Pair binding on a six-site cluster with eight bonds in the repulsive Hubbard model, over a range of U

The six sites have one orbital each, and the eight bonds are 1–2–3–4, 5–6, 1–3, 1–4, 1–5 and 2–4. The Hamiltonian is H = −t Σ hᵢⱼ + U Σ nᵢ↑nᵢ↓, where hᵢⱼ = Σσ (c†ᵢσ cⱼσ + h.c.) hops along a bond. Here t = 1, so energies are in units of t.

E(N) is the lowest energy of this finite model with N electrons, and Δ = E(6) + E(4) − 2E(5) is negative when a pair binds. What is its sign throughout 4 ≤ U ≤ 12?

Lower bounds are rounded down, intervals where Δ's sign is proved are rounded inwards, and those that contain a change of sign outwards. Percentages come from the printed intervals.

The one-electron levels are −3.097, −1.117, 0.509, 1 (twice) and 1.704, so five free electrons leave an open shell, with one in the orbital at 0.509. Values on a grid prove nothing in between, but each E is a minimum of functions linear in U, and so is concave. It therefore lies above the chord through any two lower bounds, between their points, and below the straight line ⟨H(U)⟩ of any one trial state, whose slope is that state's number of doubly occupied sites. The lower bounds below come from verified Cholesky factorizations (the numbers of multiplets are 225 for N = 4, 300 for N = 5 and 400 for N = 6; 0.8 s in all), and the lines from the lowest state at each point, rounded upwards.

U | E(4) ≥ | line above E(4) | E(5) ≥ | line above E(5) | E(6) ≥ | line above E(6)
4 | −6.5441 | −7.6716 + 0.282U | −4.9092 | −6.6653 + 0.4391U | −3.2873 | −5.3194 + 0.5081U
5 | −6.2911 | −7.4243 + 0.2267U | −4.5239 | −6.0199 + 0.2993U | −2.8388 | −4.8142 + 0.3952U
6 | −6.0862 | −7.1967 + 0.1851U | −4.2558 | −5.6947 + 0.2399U | −2.4870 | −4.363 + 0.3127U
7 | −5.9176 | −6.9918 + 0.1535U | −4.0394 | −5.4049 + 0.1951U | −2.2062 | −3.9686 + 0.2518U
8 | −5.7769 | −6.8088 + 0.1291U | −3.8621 | −5.15 + 0.161U | −1.9784 | −3.6266 + 0.2061U
9 | −5.6579 | −6.6459 + 0.1098U | −3.7148 | −4.9266 + 0.1347U | −1.7906 | −3.3303 + 0.1711U
10 | −5.5560 | −6.5007 + 0.0945U | −3.5909 | −4.7309 + 0.1141U | −1.6336 | −3.0729 + 0.144U
12 | −5.3911 | −6.2544 + 0.072U | −3.3946 | −4.4072 + 0.0844U | −1.3871 | −2.6518 + 0.1055U

The lines above the mean of E(4) and E(6) from U = 9 and 10 meet at U ≈ 9.4953, at a height of −3.6545. The rival chord, under E(5), is at −3.6534 there and clears both ends too, so Δ < 0 on that whole interval. Between U = 10 and 12, the chord under E(5) minus the line −4.7868 + 0.11925U above the mean of E(4) and E(6) goes from 0.0034 to −0.0388, which gives Δ < 0 from 10 up to 10.16. Between U = 12 and 10, the chord under the mean of E(4) and E(6) minus the line −4.4072 + 0.0844U above E(5) goes from 0.0053 to −0.0316, which gives Δ > 0 from 12 down to 11.72. The points were chosen one at a time, each near the middle of a stretch that was still open, skipping any where Δ is numerically near 0 at both ends. Using every interval's chords and the lines from its two ends, they decide this much:

point added | proved | share of the range left open
4 and 12 | Δ < 0 on (4, 4.02); Δ > 0 on (11.96, 12) | 99%
8 | Δ < 0 on (4, 4.04) and (7.85, 8.29); Δ > 0 on (11.86, 12) | 92%
6 | Δ < 0 on (4, 4.08), (5.61, 6.58) and (7.5, 8.29); Δ > 0 on (11.86, 12) | 75%
10 | Δ < 0 on (4, 4.08), (5.61, 6.58), (7.5, 8.46) and (9.8, 10.16); Δ > 0 on (11.72, 12) | 67%
5 | Δ < 0 on (4, 6.58), (7.5, 8.46) and (9.8, 10.16); Δ > 0 on (11.72, 12) | 48%
9 | Δ < 0 on (4, 6.58) and (7.5, 10.16); Δ > 0 on (11.72, 12) | 31%
7 | Δ < 0 on (4, 10.16); Δ > 0 on (11.72, 12) | 20%

Δ changes sign somewhere in 10.16 ≤ U ≤ 11.72. Repulsion alone thus binds a pair here: at U = 5, two copies of the cluster gain at least 0.0812 (in units of t) by holding 4 and 6 electrons instead of 5 each.